What does it cost to align the spins of Sb²⁷⁺?

Sb²⁷⁺ (chromium-like antimony) has 24 electrons and a fixed nucleus, with H = Σᵢ(−½∇ᵢ² − 51/rᵢ) + W (continuum, nonrelativistic, atomic units), where W sums 1/rᵢⱼ over 276 pairs. Bound the lowest energy E(S) at total spin S = 0, 2, 4, 5, 7, 9, 11 and 12, and compare it with the ground state's, E₀.

Bounds, including those on the percentage cost of full polarization, are rounded outwards (lower ones down, upper ones up). Gaps and percentages come from the printed numbers.

The Hartree–Fock determinant [Ar] 3d⁶ ⁵D gives E₀ ≤ −5880. A multiplet of spin S or more has a component with 12 + S electrons up and 12 − S down, which fill levels separately. Without W, shell n holds n² of each at −1300.5/n²:

S | up, by shell | down, by shell | Σ 1/(2n²) | E(S) ≥
0 | 1 + 4 + 7 | 1 + 4 + 7 | 25/9 | −7225
2 | 1 + 4 + 9 | 1 + 4 + 5 | 25/9 | −7225
4 | 1 + 4 + 9 + 2 | 1 + 4 + 3 | 131/48 | −7099
5 | 1 + 4 + 9 + 3 | 1 + 4 + 2 | 779/288 | −7036
7 | 1 + 4 + 9 + 5 | 1 + 4 | 85/32 | −6909
9 | 1 + 4 + 9 + 7 | 1 + 2 | 79/32 | −6422
11 | 1 + 4 + 9 + 9 | 1 | 73/32 | −5934
12 | 1 + 4 + 9 + 10 | 0 | 29/16 | −4715

This already excludes S = 12 for the ground state. Smearing the 24 electrons to Gaussians of width s lowers their repulsion, and their difference from a screening charge (charges q shaped like exp(−r²/a²)) has a positive Coulomb energy. Dropping that square gives Onsager's inequality W ≥ Σᵢu(rᵢ) − D, with u(r) = maxₛ[Σq erf(r/√(a² + s²))/r − 1/(√(2π)s)] and D = ΣΣqq′/√(π(a² + a′²)). That leaves independent electrons, whose lowest levels we add up. In −½∇² − 51/r + u with no condition on the spin, (q, a) = (2, 0.031), (7, 0.095), (14.8, 0.27) gives D ≤ 1270.30 and, per electron, the lower bounds 1s² −1129.87, 2s² −205.24, 2p⁶ −196.31, 3s² −68.83, 3p⁶ −65.11, 3d⁶ −58.33, so E₀ ≥ −4726.38 − 1270.30 ≥ −5997.

Refitting the screening for each S, and taking a determinant of that spin, brackets each excitation energy:

S | determinant | E(S) ≤ | E(S) ≥ | E(S) − E₀
0 | [Ar] 3d⁶ | −5879 | −5997 | 0 to 118
2 | [Ar] 3d⁶ | −5880 | −5997 | 0 to 117
4 | [Ne] 3s² 3p⁵ 3d⁵ 4s 4p | −5825 | −5938 | 0 to 172
5 | [Ne] 3s² 3p⁴ 3d⁵ 4s 4p² | −5793 | −5903 | 0 to 204
7 | [Ne] 3s 3p³ 3d⁵ 4s 4p³ 4d | −5722 | −5826 | 54 to 275
9 | 1s² 2s² 2p⁴ 3s 3p³ 3d⁵ 4s 4p³ 4d³ | −5383 | −5472 | 408 to 614
11 | 1s² 2s 2p³ 3s 3p³ 3d⁵ 4s 4p³ 4d⁵ | −5021 | −5094 | 786 to 976
12 | 1s 2s 2p³ 3s 3p³ 3d⁵ 4s 4p³ 4d⁵ 4f | −3892 | −3947 | 1933 to 2105

Here are the certificates for four of these rows. For S = 5, (q, a) = (1.7, 0.029), (6.1, 0.085), (10.3, 0.22), (5.8, 0.48) and D ≤ 1187.37 (the unrounded sum of self-energies near 39.8, 175, 192, 28.0 and cross terms near 130, 89.0, 23.1, 301, 81.9, 128). For S = 7, (q, a) = (1.8, 0.03), (6, 0.087), (9.1, 0.21), (7.1, 0.53) and D ≤ 1138.57 (the unrounded sum of self-energies near 43.1, 165, 157, 37.9 and cross terms near 132, 87.1, 27.2, 271, 89.5, 128). For S = 11, (q, a) = (1.6, 0.03), (3.2, 0.08), (7.8, 0.2), (11.3, 0.5) and D ≤ 882.34 (the unrounded sum of self-energies near 34.0, 51.1, 121, 102 and cross terms near 67.6, 69.6, 40.7, 131, 80.6, 185). For S = 12, (q, a) = (1, 0.039), (3.3, 0.091), (7.9, 0.21), (11.7, 0.5) and D ≤ 798.00 (the unrounded sum of self-energies near 10.2, 47.7, 119, 109 and cross terms near 37.6, 41.7, 26.3, 129, 85.7, 192). Lower bounds on the filled levels:

subshell | S = 5 | S = 7 | S = 11 | S = 12
1s | 1↑ 1↓ −1134.62 | 1↑ 1↓ −1137.92 | 1↑ 1↓ −1167.92 | 1↑ −1187.97
2s | 1↑ 1↓ −209.58 | 1↑ 1↓ −212.22 | 1↑ −229.28 | 1↑ −235.59
2p | 3↑ 3↓ −200.75 | 3↑ 3↓ −203.51 | 3↑ −222.91 | 3↑ −230.74
3s | 1↑ 1↓ −71.50 | 1↑ −73.13 | 1↑ −79.37 | 1↑ −81.15
3p | 3↑ 1↓ −67.89 | 3↑ −69.60 | 3↑ −76.49 | 3↑ −78.58
3d | 5↑ −61.47 | 5↑ −63.37 | 5↑ −71.39 | 5↑ −73.52
4s | 1↑ −34.51 | 1↑ −35.09 | 1↑ −37.17 | 1↑ −37.73
4p | 2↑ −32.99 | 3↑ −33.59 | 3↑ −35.83 | 3↑ −36.47
4d | empty | 1↑ −31.04 | 5↑ −33.47 | 5↑ −34.07
4f | empty | empty | empty | 1↑ −30.96

So E(5) ≥ −4715.30 − 1187.37 ≥ −5903, E(7) ≥ −4687.02 − 1138.57 ≥ −5826, E(11) ≥ −4211.65 − 882.34 ≥ −5094 and E(12) ≥ −3148.72 − 798.00 ≥ −3947. As −5826 > −5880, every ground state of Sb²⁷⁺ has S ≤ 6. S = 5 is not excluded: its determinant is 87 above the best one, but its gap is 110. Between neighbouring rows the bounds prove E(7) < E(9), E(9) < E(11) and E(11) < E(12).

Each gap, split by evaluating the steps in the determinant, against its exchange energy X (uncertified):

S | gap | smearing loss | dropped square | the rest | X | gap/X
0 | 118 | 52 | 63 | 3 | 128 | 0.92
2 | 117 | 52 | 63 | 2 | 129 | 0.91
4 | 113 | 50 | 61 | 2 | 126 | 0.90
5 | 110 | 48 | 60 | 2 | 125 | 0.88
7 | 104 | 45 | 57 | 2 | 125 | 0.83
9 | 89 | 39 | 49 | 1 | 116 | 0.77
11 | 73 | 31 | 41 | 1 | 112 | 0.65
12 | 55 | 20 | 33 | 2 | 101 | 0.54

From S = 0 to 12 the antiparallel pairs, which no Fermi hole keeps apart, go from 144 to 0, and the smearing loss from 41% to 20% of X. Full polarization costs between 32.8% and 35.2% of the total binding energy.